Critical couplings of the Buckingham polarization potential in four dimensions, from Birman–Schwinger traces

In the continuum in four dimensions, H = −∇² − g v(r) (ħ = 1, mass ½), with v(r) = 1/(1 + r²)². Bound states with ℓ = 0 appear at couplings g₁ < g₂ < …. Bound the first two from the sums Tₙ = Σⱼ gⱼ⁻ⁿ, then repeat for ℓ = 1 and for ℓ = 2.

Bounds are rounded outwards (lower ones down, upper ones up). Percentages come from the printed numbers.

At zero energy the radial function is f, with f″ + 3f′/r = −g v f and f(0) = 1. It decays when the Jost function D(g) = f(∞) vanishes. Expanding f = Σ(−g)ⁿfₙ gives f₀ = 1 and fₙ₊₁(r) = ∫₀^r s v(s) [1 − (s/r)²] fₙ(s) ds/2, and these nested integrals were enclosed with piecewise Taylor polynomials in 1.2 s. With D = Σ(−g)ⁿdₙ:

d₁ = ∫ r v dr/2 = 1/4 = 0.25
d₂ ≈ 0.02219162, d₃ ≈ 0.001018716, d₄ ≈ 0.00002865556, d₅ ≈ 5.451706×10⁻⁷, d₆ ≈ 7.486622×10⁻⁹

Decimals are shown rounded, and later steps use unrounded values. D is the determinant Π(1 − g/gⱼ) of a positive kernel, so T₁ = d₁, T₂ = d₁T₁ − 2d₂, and so on by Newton's identities:

T₂ ≈ 0.06250000 − 0.04438324 ≈ 0.01811676
T₃ ≈ 0.0045291896 − 0.0055479052 + 0.0030561468 ≈ 0.002037431
T₄ ≈ 0.00050935781 − 0.00040204023 + 0.00025467890 − 0.00011462224 ≈ 0.0002473742
T₅ ≈ 0.00003064744, T₆ ≈ 3.820016×10⁻⁶

Positivity means Tₙ^(−1/n) < g₁ < Tₙ₋₁/Tₙ. By Bonferroni's inequalities, the first zero of D cut off at order n is a lower bound for odd n and an upper one for even n. A validated node count gives 7.99999 < g₁ < 8.00001, and brackets give each printed bound's relative error, from the middle of that interval.

n | Tₙ^(−1/n) | Tₙ₋₁/Tₙ | zero at order n
1 | 4.00 (50%) | none | 4.00 (50%)
2 | 7.42 (7.3%) | 13.80 (73%) | none
3 | 7.88 (1.5%) | 8.90 (11%) | 6.86 (14%)
4 | 7.973 (0.34%) | 8.24 (3.0%) | 8.61 (7.6%)
5 | 7.9932 (0.085%) | 8.072 (0.90%) | 7.958 (0.53%)
6 | 7.9981 (0.024%) | 8.023 (0.29%) | 8.0037 (0.046%)

Four traces also define a 2×2 Ritz problem, (T₁ − gT₂)(T₃ − gT₄) = (T₂ − gT₃)², or g² − 75.43849g + 548.0925 = 0. Its roots G₁ ≈ 8.1448 and G₂ ≈ 67.294 give g₁ ≤ 8.15, 1.6 times closer than T₃/T₄, and g₂ ≤ 67.3. Taking G₂⁻⁴ ≈ 4.88×10⁻⁸ out of T₄ raises that trace's bound from 7.97372 to g₁ ≥ 7.97412, which removes 1.5% of its error. Taking G₁⁻² ≈ 0.015074 out of T₂ gives g₂ ≥ 18.1, which is 25% below the node count's g₂ ≈ 24.000.

For ℓ = 1, the kernel is [1 − (s/r)⁴]/4:
d₁ = ∫ r v dr/4 = 1/8 = 0.125
d₂ ≈ 0.006566621, d₃ ≈ 0.0001978880, d₄ ≈ 3.919559×10⁻⁶
T₂ ≈ 0.015625000 − 0.013133242 ≈ 0.002491758
T₃ ≈ 0.00031146979 − 0.00082082760 + 0.00059366404 ≈ 0.00008430623
T₄ ≈ 0.000010538279 − 0.000016362432 + 0.000024736002 − 0.000015678238 ≈ 3.233611×10⁻⁶
Then g² − 204.3833g + 4558.070 = 0, so 23.58 ≤ g₁ ≤ 25.5 and, from T₃, 34.7 ≤ g₂ ≤ 179.

For ℓ = 2, the kernel is [1 − (s/r)⁶]/6:
d₁ = ∫ r v dr/6 = 1/12 ≈ 0.08333333
d₂ ≈ 0.003094399, d₃ ≈ 0.00006895474, d₄ ≈ 1.046445×10⁻⁶
T₂ ≈ 0.0069444444 − 0.0061887972 ≈ 0.0007556472
T₃ ≈ 0.00006297060 − 0.00025786655 + 0.00020686422 ≈ 0.00001196827
T₄ ≈ 9.9735583×10⁻⁷ − 2.33827378×10⁻⁶ + 5.74622823×10⁻⁶ − 4.18578119×10⁻⁶ ≈ 2.195291×10⁻⁷
Then g² − 408.4547g + 18825.97 = 0, so 46.2 ≤ g₁ ≤ 53.0 and, from T₃, 57.5 ≤ g₂ ≤ 356.

In these two cases node counts give g₁ ≈ 24.000 and 48.000, and g₂ ≈ 48.000 and 80.000, so g₂/g₁ goes from 3.00 to 2.00 and 1.67. Bargmann's 1/T₁ now falls short of g₁ by 67% and 75%, and T₂^(−1/2) by 17% and 24%. These intervals don't order the second ℓ = 0 level and the first ℓ = 2 level, which the node count puts at g ≈ 24.000 and 48.000.